Hydrogen in a lens-shaped cavity and an electric field

Hard paraboloids keep an electron to r + z < 3 and r − z < 6, with H = −½∇² − 1/r + 0.05z, in atomic units. Enclose E, the lowest level with L_z = 0, in the 3D continuum.

Bounds are rounded outwards (lower ones down, upper ones up), as are the least and greatest ratios before they are added. Gaps come from the printed numbers.

The cavity runs from z = −3 to 1.5, so the free atom gives E ≥ −0.5 − 0.15.

With ξ = r + z, η = r − z and ψ = f(ξ)g(η), r(H − ε)ψ/ψ = α(ξ) + β(η) − 1, where
  αf = −ξf″ − f′ + (0.0125ξ² − ½εξ)f,
  βg = −ηg″ − g′ + (−0.0125η² − ½εη)g.
For positive f and g that vanish at the wall, min α + min β ≥ 1 proves E ≥ ε, and max α + max β ≤ 1 proves E ≤ ε, since (H − ε)ψ/ψ then has one sign (Barta). Put ξ = 3t in f and η = 6t in g, with derivatives in t from now on. When a quotient's numerator and denominator are expanded in t^j(1 − t)^(n − j), it is a weighted mean of the ratios of their coefficients.

At ε = −0.36:
  12αf = −4t f″ − 4f′ + (6.48t + 1.35t²)f, and a finite α needs f″(1) = −f′(1),
  f = (1 − t)(67 − 54t + 27t² − 7t³ + t⁴) = 67 − 121t + 81t² − 34t³ + 8t⁴ − t⁵,
  α = (484 − 377.84t + 152.53t² + 2.06t³ − 8.91t⁴ − 2.97t⁵ + 1.35t⁶)/[12(67 − 54t + 27t² − 7t³ + t⁴)],
  with ratios 484/804 ≈ 0.6020, 2526.16/4176 ≈ 0.6049, 5523.33/9144 ≈ 0.6040, 6513.78/10812 ≈ 0.6025, 4394.05/7284 ≈ 0.6032, 1610.31/2652 ≈ 0.6072, 250.22/408 ≈ 0.6133.
  3βg = −0.5t g″ − 0.5g′ + (3.24t − 1.35t²)g, and a finite β needs g″(1) = −g′(1),
  g = (1 − t)(5 − 7t + 7t² − 4t³ + t⁴) = 5 − 12t + 14t² − 11t³ + 5t⁴ − t⁵,
  β = (6 − 5.8t − 1.93t² + 19.63t³ − 22.41t⁴ + 8.64t⁵ − 1.35t⁶)/[3(5 − 7t + 7t² − 4t³ + t⁴)],
  with ratios 6/15 ≈ 0.4000, 30.2/69 ≈ 0.4377, 59.07/141 ≈ 0.4189, 73.91/162 ≈ 0.4562, 56.9/108 ≈ 0.5269, 21.99/39 ≈ 0.5638, 2.78/6 ≈ 0.4633.
Since 0.601 + 0.400 > 1, E ≥ −0.36.

At ε = −0.3:
  12αf = −4t f″ − 4f′ + (5.4t + 1.35t²)f,
  f = (1 − t)(88 − 66t + 30t² − 7t³ + t⁴) = 88 − 154t + 96t² − 37t³ + 8t⁴ − t⁵,
  α = (616 − 444.8t + 174.4t² − 27.1t³ + 2.7t⁴ − 4.05t⁵ + 1.35t⁶)/[12(88 − 66t + 30t² − 7t³ + t⁴)],
  with ratios 616/1056 ≈ 0.58333, 3251.2/5544 ≈ 0.58644, 7190.4/12240 ≈ 0.58745, 8542.5/14556 ≈ 0.58687, 5759.8/9840 ≈ 0.58535, 2089.65/3588 ≈ 0.58240, 318.5/552 ≈ 0.57699.
  6βg = −t g″ − g′ + (5.4t − 2.7t²)g,
  g = (1 − t)(5 − 7t + 7t² − 4t³ + t⁴) = 5 − 12t + 14t² − 11t³ + 5t⁴ − t⁵,
  β = (12 − 17t + 3.7t² + 31.7t³ − 40.5t⁴ + 16.2t⁵ − 2.7t⁶)/[6(5 − 7t + 7t² − 4t³ + t⁴)],
  with ratios 12/30 ≈ 0.40000, 55/138 ≈ 0.39855, 98.7/282 ≈ 0.35000, 116.5/324 ≈ 0.35957, 86.8/216 ≈ 0.40185, 32.1/78 ≈ 0.41154, 3.4/12 ≈ 0.28333.
Since 0.5875 + 0.4116 < 1, E ≤ −0.3.

Polynomials fitted to flatten α and β do better, and are checked exactly. Numerical solutions guide the fits and each ε. The ranges are taken at ε ≈ E, and gaps are relative to the free level's binding 1/2. Degrees 2 and 3 gave no enclosure.
degree | range of α | range of β | lower | upper | relative gap | seconds
4 | 0.012 | 0.065 | −0.42 | −0.29 | 0.26 | 0.2
6 | 1.6e-5 | 0.0021 | −0.3309 | −0.3283 | 0.0052 | 0.1
8 | 4.0e-8 | 3.3e-5 | −0.329402 | −0.329362 | 8.0e-5 | 0.2
11 | 1.2e-12 | 3.1e-8 | −0.329380326 | −0.329380288 | 7.6e-8 | 0.2
α and β approach the separation constants 0.5941 and 0.4059 (uncertified).

Varying the coefficient of z:
coefficient of z | lower | upper
−0.05 | −0.29066 | −0.29065
0 | −0.30897 | −0.30896
0.05 | −0.32939 | −0.32938
0.1 | −0.35207 | −0.35206
E is concave in that coefficient, so at 0.05 the chords give −0.454 ≤ ⟨z⟩ ≤ −0.408.